Saturation field of competing exchange on the maple-leaf lattice with the short diagonals of its hexagons, J = (−2, 1, 1, 1)

Spins 1/2 sit on the infinite maple-leaf lattice with the short diagonals of its hexagons. Its 2D cell has six sites (A1 to A6), and A2(0,1) is A2 shifted by (0,1) cells. Each cell's 21 bonds form four symmetry classes:
class 1, J₁ = −2: A1–A2(0,1), A1–A5(−1,0), A2–A5(−1,−1), A3–A4(0,1), A3–A6(1,1), A4–A6(1,0) (making triangles)
class 2, J₂ = 1: A1–A4(−1,0), A2–A3(0,−1), A5–A6(1,1) (making dimers)
class 3, J₃ = 1: A1–A3, A1–A6, A2–A4, A2–A6, A3–A5, A4–A5 (making hexagons)
class 4, J₄ = 1: A1–A2, A1–A5, A2–A5, A3–A4, A3–A6, A4–A6 (short diagonals, making triangles)
H = Σ J Sᵢ·Sⱼ − h Σ Sᶻᵢ counts each bond once, with ħ = 1. Bound h*, the least h at which the fully polarized state is a ground state.

Bounds are rounded outwards (lower ones down, upper ones up). Gaps come from the printed bounds.

Let p₁, p₂, p₃, p₄ average the singlet projector Π = 1/4 − S·S by class, and n average ν = 1/2 − Sᶻ. A cell's energy exceeds the polarized state's by 12p₁ − 3p₂ − 6p₃ − 6p₄ + 6hn. Since 0 ≤ Πᵢⱼ ≤ νᵢ + νⱼ, and the antiferromagnetic couplings sum to 5 at A1, h* ≤ 5.

Give a magnon, or one flipped spin, the amplitudes u = −2, 4, 4, −2, −3, −3 on A1, A2, A3, A4, A5, A6, changing sign with each step along the second axis. A bond's Π is then (Δu)²/2, and by class Σ(Δu)² is 4 × 1² + 2 × 2² = 12, 6² + 8² = 100, 2 × 1² + 2 × 6² + 2 × 7² = 172 and 2 × 1² + 2 × 6² + 2 × 7² = 172. So h* ≥ (−2 × 12 + 100 + 172 + 172)/(2 × 58) = 105/29 > 3.620.

This optimized state lies below the polarized one for h under its entry, by interval arithmetic.
state | h* ≥
one magnon, with Bloch phases (0°, 180°) per cell | 3.626
A search for compact bound states of two, three or four magnons found none that beats one magnon.

Spread the coefficients of 12p₁ − 3p₂ − 6p₃ − 6p₄ + 6hn over a cluster to make an operator W, perhaps with added terms whose weights cancel over equivalent places. If W ≥ 0, then summing its symmetry copies shows that no state lies below the polarized one, so h* ≤ h. Here are three of 50 clusters tried with tuned weights, each the best trade-off of bound and simplicity in its size range:
I, a class-4 bond with three of its ten neighbours: A1, A2, A6, A4(−1,0), A5
II, a class-2 bond with six of its ten neighbours: A1, A4(−1,0), A6, A5(−1,0), A2, A3(−1,0), A5, A6(−1,0)
III, a class-1 bond with eight of its ten neighbours: A1, A2(0,1), A3, A5(−1,0), A6(0,1), A4(0,1), A4(−1,0), A6, A1(0,1), A5(0,1)
The table has the best h at which a search by Newton's method certified each, to 0.001, with the number of free weights in brackets.
cluster | sites | equal weights | tuned weights | added pair terms | added three-site terms | gap relative to 3.626 | seconds
I | 5 | 5.294 | 3.792 (7) | 3.792 (13) | 3.792 (15) | 4.6% | 0.3
II | 8 | 5.690 | 3.792 (6) | 3.792 (12) | 3.792 (14) | 4.6% | 0.8
III | 10 | 4.512 | 3.771 (25) | 3.627 (79) | not run | 0.028% | 1

At h = 3.8, number the sites of I from 1 to 5 and share out these weights evenly:
Π, class 1, total 12: 12 over 3–4
Π, class 2, total −3: −3 over 1–4
Π, class 3, total −6: −1.69 over 1–3; −4.31 over 2–3
Π, class 4, total −6: −4.87 over 1–2; −0.56 over 1–5; −0.57 over 2–5
ν, total 22.8: 7.84 over 1; 7.32 over 2; 4.4 over 3; 2.38 over 4; 0.86 over 5
With 1 to 5 flipped spins, W's lowest levels are 0.0072, 0.45, 1.5, 7.7, 23. Interval Cholesky factorization proves W ≥ 0.0071 outside the polarized state, where it vanishes, so h* ≤ 3.8. The table's 3.792 comes from a separate certificate at that h, with the weights tuned to seven decimals.

The best upper bound is the table's entry for III with added pair terms, whose certificate isn't printed. So 3.626 ≤ h* ≤ 3.627. The two sides are only 0.001 apart.